Rabi model with a Stark term: bounds on ⟨σz⟩

A doublet (σz = ±1, σ₊ = σ₋† = |↑⟩⟨↓|) couples to an untruncated oscillator a. In units of a's quantum,
H = a†a + 0.5σz + 0.1σz a†a + (a + a†)(σ₊ + σ₋).
Enclose ⟨σz⟩ in the lowest of the states that H connects to |0,↓⟩ (no quanta).

Bounds are rounded outwards (lower ones down, upper ones up), and pivots are rounded down. Widths come from the printed numbers.

aσ₊ annihilates |0,↓⟩, and a†σ₊ and a†σ₋ alternately generate |0,↓⟩, |1,↑⟩, |2,↓⟩, |3,↑⟩, |4,↓⟩, …. In this chain d(n) = ⟨n|H|n⟩ and β(n) = ⟨n−1|H|n⟩², counting sites from 0.
|2j,↓⟩: d(2j) = 2j − 0.5 − 0.1(2j) = 1.8j − 0.5, β(2j) = 2j.
|2j+1,↑⟩: d(2j+1) = (2j+1) + 0.5 + 0.1(2j+1) = 2.2j + 1.6, β(2j+1) = 2j+1.
Thus d = −0.5, 1.6, 1.3, 3.8, 3.1, 6, 4.9, 8.2, … and β = 0, 1, 2, 3, 4, 5, 6, 7, ….

The lowest state is a trial state for H + εσz, whose lowest level therefore obeys E(ε) ≤ E(0) + ε⟨σz⟩. So E(0) is needed from above, and E(±ε) from below. The state ψ = (100, −65, 55, −25, 15, −6, 3, −1) has Σψ² = 18146 and Σdψ² = −5000 + 6760 + 3932.5 + 2375 + 697.5 + 216 + 44.1 + 8.2 = 9033.3, and the links subtract 2(6500√1 + 3575√2 + 1375√3 + 375√4 + 90√5 + 18√6 + 3√7) ≥ 29881.3, so ⟨H⟩ ≤ (9033.3 − 29881.3)/18146 ≤ −1.1489. Its own value of σz, (−10000 + 4225 − 3025 + 625 − 225 + 36 − 9 + 1)/18146 ≈ −0.461, is no bound.

For ε = 0.05, d(2j) = 1.8j − 0.55 and d(2j+1) = 2.2j + 1.65. For any weight q > 0, a link can lower the energy by at most qψ(n)² + (β/q)ψ(n−1)², by a completed square. So H ≥ diag R, with R(n) = d(n) − q(n) − β(n+1)/q(n+1) and q(0) = 0. The weights q(2j) = 0.8(2j) and q(2j+1) = 2j+1 give
R(2j) = 1.8j − 0.55 − 0.8(2j) − 1 = 0.2j − 1.55,
R(2j+1) = 2.2j + 1.65 − (2j+1) − 1.25 = 0.2j − 0.6.
Beyond site 7, R(n) ≥ R(8) = −0.75 ≥ x = −1.173, so there the pivots of H − x, eliminated inwards by p(n) = d(n) − x − β(n+1)/p(n+1), are at least q(n). From q(8) = 6.4, rounding down:
p(7): 9.423 − 8/6.4 → 8.173
p(6): 6.023 − 7/8.173 → 5.1665
p(5): 7.223 − 6/5.1665 → 6.0616
p(4): 4.223 − 5/6.0616 → 3.3981
p(3): 5.023 − 4/3.3981 → 3.8458
p(2): 2.423 − 3/3.8458 → 1.6429
p(1): 2.823 − 2/1.6429 → 1.6056
p(0): 0.623 − 1/1.6056 → 0.0001
All are positive, so E(0.05) ≥ −1.173.

For ε = −0.05, d(2j) = 1.8j − 0.45 and d(2j+1) = 2.2j + 1.55. The same q gives R(2j) = 0.2j − 1.45 and R(2j+1) = 0.2j − 0.7. Beyond site 7, R(n) ≥ R(8) = −0.65 ≥ x = −1.1268, and from q(8) = 6.4:
p(7): 9.2768 − 8/6.4 → 8.0268
p(6): 6.0768 − 7/8.0268 → 5.2047
p(5): 7.0768 − 6/5.2047 → 5.9239
p(4): 4.2768 − 5/5.9239 → 3.4327
p(3): 4.8768 − 4/3.4327 → 3.7115
p(2): 2.4768 − 3/3.7115 → 1.6685
p(1): 2.6768 − 2/1.6685 → 1.4781
p(0): 0.6768 − 1/1.4781 → 0.0002
So E(−0.05) ≥ −1.1268.

Hence ⟨σz⟩ ≥ (−1.173 + 1.1489)/0.05 = −0.482 and ⟨σz⟩ ≤ (−1.1489 + 1.1268)/0.05 = −0.442. With more digits in the energies:
last site kept | ε | lower | upper | width/range of σz
3 | ±0.1 | −0.81 | −0.09 | 0.36
3 | ±0.01 | −3.72 | 2.81 | 3.3
3 | ±0.001 | −33.0 | 32.1 | 33
7 | ±0.1 | −0.490 | −0.434 | 0.028
7 | ±0.01 | −0.470 | −0.455 | 0.0075
7 | ±0.001 | −0.506 | −0.419 | 0.044
12 | ±0.1 | −0.489 | −0.434 | 0.028
12 | ±0.01 | −0.4651 | −0.4596 | 0.0028
12 | ±0.001 | −0.46265 | −0.46210 | 2.8e-4

The curvature −E″(0) ≈ 0.54 adds about 0.54|ε| to the width at small ε, while errors in the energies are divided by |ε|. From the row with last site 12 and ε = ±0.001, −0.46265 ≤ ⟨σz⟩ ≤ −0.46210.